Can H₄³⁺ as a piece of the square lattice hold together at any size?

Nuclei 1–4, each of charge 1, are fixed in the xy plane at (0,1), (1,0), (1,1) and (2,1), in units of a. An electron in ℝ³, at distances r₁, …, r₄ from them, has H = −½Δ − 1/r₁ − 1/r₂ − 1/r₃ − 1/r₄ in atomic units. Does its ground energy E(a), plus the nuclear repulsion, ever fall below hydrogen's −0.5? If the charges are multiplied by t, below which t* does some size fall under the scaled atom's −0.5t²?

Bounds are rounded outwards (lower ones down, upper ones up), with coefficients of −1/a² rounded up and sizes after "up to" rounded down. The gap comes from the printed bounds.

The point group C₂v makes the sites within {1,4} equivalent. The repulsion is u/a with u = 3/1 + 2/1.41 + 1/2, which with exact distances is between 4.91 and 4.92. So H₄³⁺ can be bound only where B = a(−0.5 − E) exceeds u.

Large a. For any vector field F, ‖∇ψ + Fψ‖² ≥ 0 shows that E is above the least value of W = potential + ½div F − ½F². Take F radial, of size Z(1 − r²/(0.5a)²), within 0.5a of each nucleus Z, and zero elsewhere. There the other charges Z′, at distances xa, attract by at most Φ/a + Gr/a², with Φ = Σ Z′/x and G = Σ Z′/(x(x − 0.5)). So W ≥ −Z²/2 − Φ/a − Gr/a² + (Z²r²/2 − 2Zr)/(0.5a)². Minimizing over r leaves −Z²/2 − Φ/a − (2 + 0.25G/Z)²/(0.5a²). Outside, W is harmonic, and it jumps up on leaving a sphere, so it is no lower. With exact distances and Φ and G rounded up, E is above the least of these:
site 1: Φ = 1/1 + 1/1.41 + 1/2 ≈ 2.21 and G = 1/(1×0.5) + 1/(1.41×0.914) + 1/(2×1.5) ≈ 3.11, giving −0.5 − 2.21/a − 15.5/a²;
site 2: Φ = 1/1 + 2/1.41 ≈ 2.42 and G = 1/(1×0.5) + 2/(1.41×0.914) ≈ 3.55, giving −0.5 − 2.42/a − 16.7/a²;
site 3: Φ = 3/1 ≈ 3 and G = 3/(1×0.5) ≈ 6, giving −0.5 − 3/a − 24.5/a².

Small a. E rises with a (Lieb–Simon) from the united atom's −8, so B ≤ u up to a = 4.91/7.5 ≥ 0.65. Birman–Schwinger floors carry that on. They keep 12 shells of Sturmians a site, and overstate the attraction by giving all later shells the next one's strength, 1/13:
E(0.65) ≥ −4.1 covers a ≤ 4.91/3.6, so up to 1.3.
E(1.3) ≥ −2.73 covers a ≤ 4.91/2.23, so up to 2.2.
E(2.2) ≥ −1.92 covers a ≤ 4.91/1.42, so up to 3.4.
E(3.4) ≥ −1.42 covers a ≤ 4.91/0.92, so up to 5.3.
E(5.3) ≥ −1.09 covers a ≤ 4.91/0.59, so up to 8.3.
E(8.3) ≥ −0.885 covers a ≤ 4.91/0.385, so up to 12.
E(12) ≥ −0.797 covers a ≤ 4.91/0.297, so up to 16.
From 16 on, the large-a formula gives B ≤ 4.6 ≤ 4.91. So no size of this H₄³⁺ is bound. With 1, 2, 3, 4, 6 and 8 shells the steps only get to 1.7, 3.1, 4.6, 6.2, 9.2 and 12. It takes 7 steps with 12 shells (4.7 s) and 6 steps with 13 shells (6.3 s).

Charges times t, at size a/t, have t² times the energy and t³ times the repulsion, so t* = sup B/u. (Below it the cluster beats one atom and bare nuclei, though it may still break up in other ways.) The floors below use 13 shells, or where starred Neumann bracketing with a sphere around each nucleus. Between rows E rises, and a²E lies above its chord, being a minimum of functions linear in a. That gives a ceiling on B throughout the stretch from the row before. The last column, from Gaussians, is uncertified.
a | E ≥ | B ≤ | B ≤, throughout | B ≈
0.5 | −4.665 | 2.09 | 2.34 | 2.08
1 | −3.211 | 2.72 | 2.72 | 2.71
1.5 | −2.483 | 2.98 | 2.98 | 2.97
2 | −2.045 | 3.09 | 3.09 | 3.09
2.5 | −1.753 | 3.14 | 3.14 | 3.13
3 | −1.546 | 3.14 | 3.15 | 3.13
4 | −1.276 | 3.11 | 3.16 | 3.09
5 | −1.115 | 3.08 | 3.12 | 3.05
6 | −1.013 | 3.08 | 3.10 | 3.02
8 | −0.8921 | 3.14 | 3.19 | 3.01
10 | −0.8263 | 3.27 | 3.28 | 3.00
12 | −0.7873 | 3.45 | 3.45 | 3.00
15 | −0.7560 | 3.84 | 3.84 | 3.00
20 | −0.7071* | 4.15 | 4.22 | 3.00
25 | −0.6571* | 3.93 | 4.19 | 3.00
Beyond 25, the large-a formula gives B ≤ 3.98. At a = 3 a Sturmian trial function has E ≤ −1.54, so B reaches 3.12. The ceiling 4.22 comes from 15 ≤ a ≤ 20, where B is really about 3.00, so most of the slack there is in the floors. So 3.12/4.92 ≤ t* ≤ 4.22/4.91, or t* is in [0.634, 0.860], a gap of 36% of the lower end.